The magnetization curve of the spin-3/2 XXZ sawtooth chain with single-ion anisotropy

Each cell n ∈ ℤ has spins aₙ and bₙ of length 3/2 (ħ = 1), and

H = H₀ − h Sᶻ_total, with H₀ = Σₙ [aˣₙbˣₙ + aʸₙbʸₙ + bˣₙaˣₙ₊₁ + bʸₙaʸₙ₊₁ + 2 (aᶻₙbᶻₙ + bᶻₙaᶻₙ₊₁ + aᶻₙaᶻₙ₊₁) + aˣₙaˣₙ₊₁ + aʸₙaʸₙ₊₁ − 0.5 [(aᶻₙ)² + (bᶻₙ)²]].

Bound M, the ground state's Sᶻ per cell, for h ≥ 0.

Bounds on energies, M and h are rounded outwards (lower ones down, upper ones up). Widths come from the printed bounds.

Let e(h) be the ground-state energy per cell. At h = 10.5, the translates of

K = aˣ₁bˣ₁ + aʸ₁bʸ₁ + bˣ₁aˣ₂ + bʸ₁aʸ₂ + 2 aᶻ₁bᶻ₁ + 2 bᶻ₁aᶻ₂ + aˣ₁aˣ₂ + aʸ₁aʸ₂ + 2 aᶻ₁aᶻ₂ − 0.25 (aᶻ₁)² − 0.25 (aᶻ₂)² − 0.5 (bᶻ₁)² − 5.25 aᶻ₁ − 5.25 aᶻ₂ − 10.5 bᶻ₁

add up to H. The lowest sectors of K begin at −23.1854 for total Sᶻ = 3/2 (10 states), −22.764 for 5/2 (6), −22 for 7/2 (3) and −20.25 for 9/2 (1). So e(10.5) ≥ −23.186.

Below, L ≤ e comes in the same way from clusters of up to five spins, with the best added operator that cancels between translates. These are separate certificates, which are not printed, and L(10.5) = −22.8551 improves on the bound from K. A matrix-product state with ⟨H₀⟩ ≤ ε and magnetization m (both rounded safely) gives e ≤ U = ε − hm, rounded up. Reversing all spins shows that M ≥ 0 for h > 0. A ground state at h is a trial state at h′, so (h′ − h)M ≤ U(h) − L(h′), and the best h′ on each side gives the last column. A cluster certificate proves M = 3 for h > 14.001.

h | ε | m | U | L | proved M
0 | −7.9761 | 0.4759 | −7.9761 | −8.123 | within ±0.93
1.5 | −7.0956 | 1.5 | −9.3456 | −9.362 | 0.81 to 1.51
3 | −7.0956 | 1.5 | −11.5956 | −11.607 | 1.489 to 1.502
4.5 | −7.0956 | 1.5 | −13.8456 | −13.8548 | 1.4945 to 1.5016
6 | −7.0956 | 1.5 | −16.0956 | −16.1042 | 1.4963 to 1.5022
7.5 | −7.0956 | 1.5 | −18.3456 | −18.3541 | 1.4974 to 1.5032
9 | −7.0956 | 1.5 | −20.5956 | −20.6044 | 1.4981 to 1.5064
10.5 | −7.0956 | 1.5 | −22.8456 | −22.8551 | 1.49 to 1.82
12 | 3.3731 | 2.3985 | −25.4089 | −25.574 | 1.70 to 2.68
13.5 | 8.3603 | 2.7909 | −29.3168 | −29.417 | 2.49 to 2.96
15 | 11.25 | 3 | −33.75 | −33.75 | 3

The trial energy −7.0956 − 1.5h exceeds L(1.5) by at most 0.0164 and L(10.5) by at most 0.0095, so 1.5 − 0.0164/(h − 1.5) ≤ M ≤ 1.5 + 0.0095/(10.5 − h) in between. For 3.75 ≤ h ≤ 8.25, this keeps M within 1.492 to 1.505, where 3/2 is 1/2 of saturation. The trial state at h = 1.5 has, averaged over n, ⟨aᶻₙ⟩ = 0.014, ⟨bᶻₙ⟩ = 1.486, ⟨aˣₙbˣₙ + aʸₙbʸₙ⟩ = −0.156, ⟨bˣₙaˣₙ₊₁ + bʸₙaʸₙ₊₁⟩ = −0.156, ⟨aᶻₙbᶻₙ⟩ = 0.013, ⟨bᶻₙaᶻₙ₊₁⟩ = 0.013, ⟨aˣₙaˣₙ₊₁ + aʸₙaʸₙ₊₁⟩ = −0.364, ⟨aᶻₙaᶻₙ₊₁⟩ = −2.139, ⟨(aᶻₙ)²⟩ = 2.168 and ⟨(bᶻₙ)²⟩ = 2.223.

At h = 6, the rows 1.5 and 10.5 give (−9.362 + 16.0956)/4.5 ≤ M ≤ (−16.0956 + 22.8551)/4.5. That interval depends on the cluster (a run of sites in the order a₁, b₁, a₂, …) as follows.

best of up to three clusters of each length, by the sum of both L | L(1.5) | L(10.5) | M(6) | width, as a part of saturation | time
a₁b₁a₂ | −9.866 | −23.186 | 1.38 to 1.58 | 6.7% | 0.2 s
a₁…b₂ | −9.795 | −23.177 | 1.40 to 1.58 | 6.0% | 0.6 s
first table (up to 5 spins) | −9.362 | −22.8551 | 1.4963 to 1.5022 | 0.20% | 5 s

The rounded table can't prove an exactly flat plateau, but it limits how wide one can be. A state of magnetization M has ⟨H₀⟩ ≥ L + hM for every row of the first table. To be a ground state it must lie at or below every trial energy, which is possible only between the fields listed here for chosen values of M.

M | ⟨H₀⟩ ≥ | lowest h | highest h
0 | −8.123 | 0 | (−7.9761 + 8.123)/0.4759 ≤ 0.31
1 | −7.862 | (−7.862 + 7.9761)/(1 − 0.4759) ≥ 0.21 | (−7.0956 + 7.862)/(1.5 − 1) ≤ 1.54
3/2 | −7.1041 | (−7.1041 + 7.9761)/(1.5 − 0.4759) ≥ 0.85 | (3.3731 + 7.1041)/(2.3985 − 1.5) ≤ 11.67
2 | −1.574 | (−1.574 + 7.0956)/(2 − 1.5) ≥ 11.04 | (3.3731 + 1.574)/(2.3985 − 2) ≤ 12.42